The magnetization curve of the spin-(½, 3/2, 1) Heisenberg ladder with decorated rungs

Each cell n ∈ ℤ has spins aₙ, bₙ and cₙ of lengths ½, 3/2 and 1 (ħ = 1), and

H = H₀ − h Sᶻ_total, with H₀ = Σₙ [aₙ·aₙ₊₁ + cₙ·cₙ₊₁ − 2 (aₙ·bₙ + bₙ·cₙ)].

Bound M, the ground state's Sᶻ per cell, for h ≥ 0.

Bounds on energies, M and h are rounded outwards (lower ones down, upper ones up). Widths come from the printed bounds.

Let e(h) be the ground-state energy per cell. At h = 1.6, the translates of

K = a₂·a₃ + c₁·c₂ − 2 a₂·b₂ − 2 b₂·c₂ − aᶻ₂ − 0.6 aᶻ₃ − 1.6 bᶻ₂ − 1.5 cᶻ₁ − 0.1 cᶻ₂

add up to H. The lowest sectors of K begin at −8.112 for total Sᶻ = 3/2 (23 states), −8.497 for 5/2 (13), −8.475 for 7/2 (5) and −8.05 for 9/2 (1). So e(1.6) ≥ −8.497.

Below, L ≤ e comes in the same way from clusters of up to eight spins, with optimized weights. These are separate certificates, which are not printed, and L(1.6) = −8.336 improves on the bound from K. A matrix-product state with ⟨H₀⟩ ≤ ε and magnetization m (both rounded safely) gives e ≤ U = ε − hm, rounded up. Reversing all spins shows that M ≥ 0 for h > 0. A ground state at h is a trial state at h′, so (h′ − h)M ≤ U(h) − L(h′), and the best h′ on each side gives the last column. A cluster certificate proves M = 3 for h > 2.348.

h | ε | m | U | L | proved M
0 | −5.99 | 0 | −5.99 | −6.173 | within ±0.79
0.2 | −5.9495 | 0.3938 | −6.0282 | −6.203 | 0 to 1.16
0.4 | −5.8249 | 0.8101 | −6.1489 | −6.306 | 0 to 1.52
0.6 | −5.6331 | 1.1951 | −6.3501 | −6.492 | 0.36 to 1.81
0.8 | −5.3965 | 1.5343 | −6.6239 | −6.754 | 0.79 to 2.07
1 | −5.1337 | 1.8271 | −6.9608 | −7.074 | 1.17 to 2.30
1.2 | −4.8586 | 2.0778 | −7.3519 | −7.448 | 1.49 to 2.47
1.4 | −4.5838 | 2.2897 | −7.7893 | −7.884 | 1.78 to 2.65
1.6 | −4.321 | 2.4652 | −8.2653 | −8.336 | 2.04 to 2.74
1.8 | −4.0761 | 2.6096 | −8.7733 | −8.848 | 2.22 to 2.80
2 | −3.8478 | 2.7299 | −9.3076 | −9.376 | 2.42 to 2.86
2.2 | −3.6095 | 2.8433 | −9.8647 | −9.904 | 2.54 to 2.93
2.4 | −3.25 | 3 | −10.45 | −10.45 | 3

The trial magnetization rises at every step of this grid until it saturates.

At h = 1.2, the rows 0.8 and 1.6 give (−6.754 + 7.3519)/0.4 ≤ M ≤ (−7.3519 + 8.336)/0.4. That interval depends on the cluster (a run of sites in the order a₁, b₁, c₁, a₂, …) as follows. The row c₁…a₃ beats the −8.497 of K on the same cluster, because K has simple weights in place of the optimal ones.

best of up to three clusters of each length, by the sum of both L | L(0.8) | L(1.6) | M(1.2) | width, as a part of saturation | time
c₁…a₃ | −6.954 | −8.473 | 0.99 to 2.81 | 61% | 0.05 s
a₁…c₂ | −6.882 | −8.424 | 1.17 to 2.69 | 51% | 0.07 s
c₁…c₃ | −6.774 | −8.336 | 1.44 to 2.47 | 34% | 0.5 s
first table (up to 8 spins) | −6.754 | −8.336 | 1.49 to 2.47 | 33% | 1 s

The rounded table can't prove an exactly flat plateau, but it limits how wide one can be. A state of magnetization M has ⟨H₀⟩ ≥ L + hM for every row of the first table. To be a ground state it must lie at or below every trial energy, which is possible only between the fields listed here for chosen values of M.

M | ⟨H₀⟩ ≥ | lowest h | highest h
0 | −6.173 | 0 | (−5.8249 + 6.173)/0.8101 ≤ 0.43
1 | −5.892 | (−5.892 + 5.99)/1 ≥ 0.09 | (−5.1337 + 5.892)/(1.8271 − 1) ≤ 0.92
2 | −5.048 | (−5.048 + 5.3965)/(2 − 1.5343) ≥ 0.74 | (−4.321 + 5.048)/(2.4652 − 2) ≤ 1.57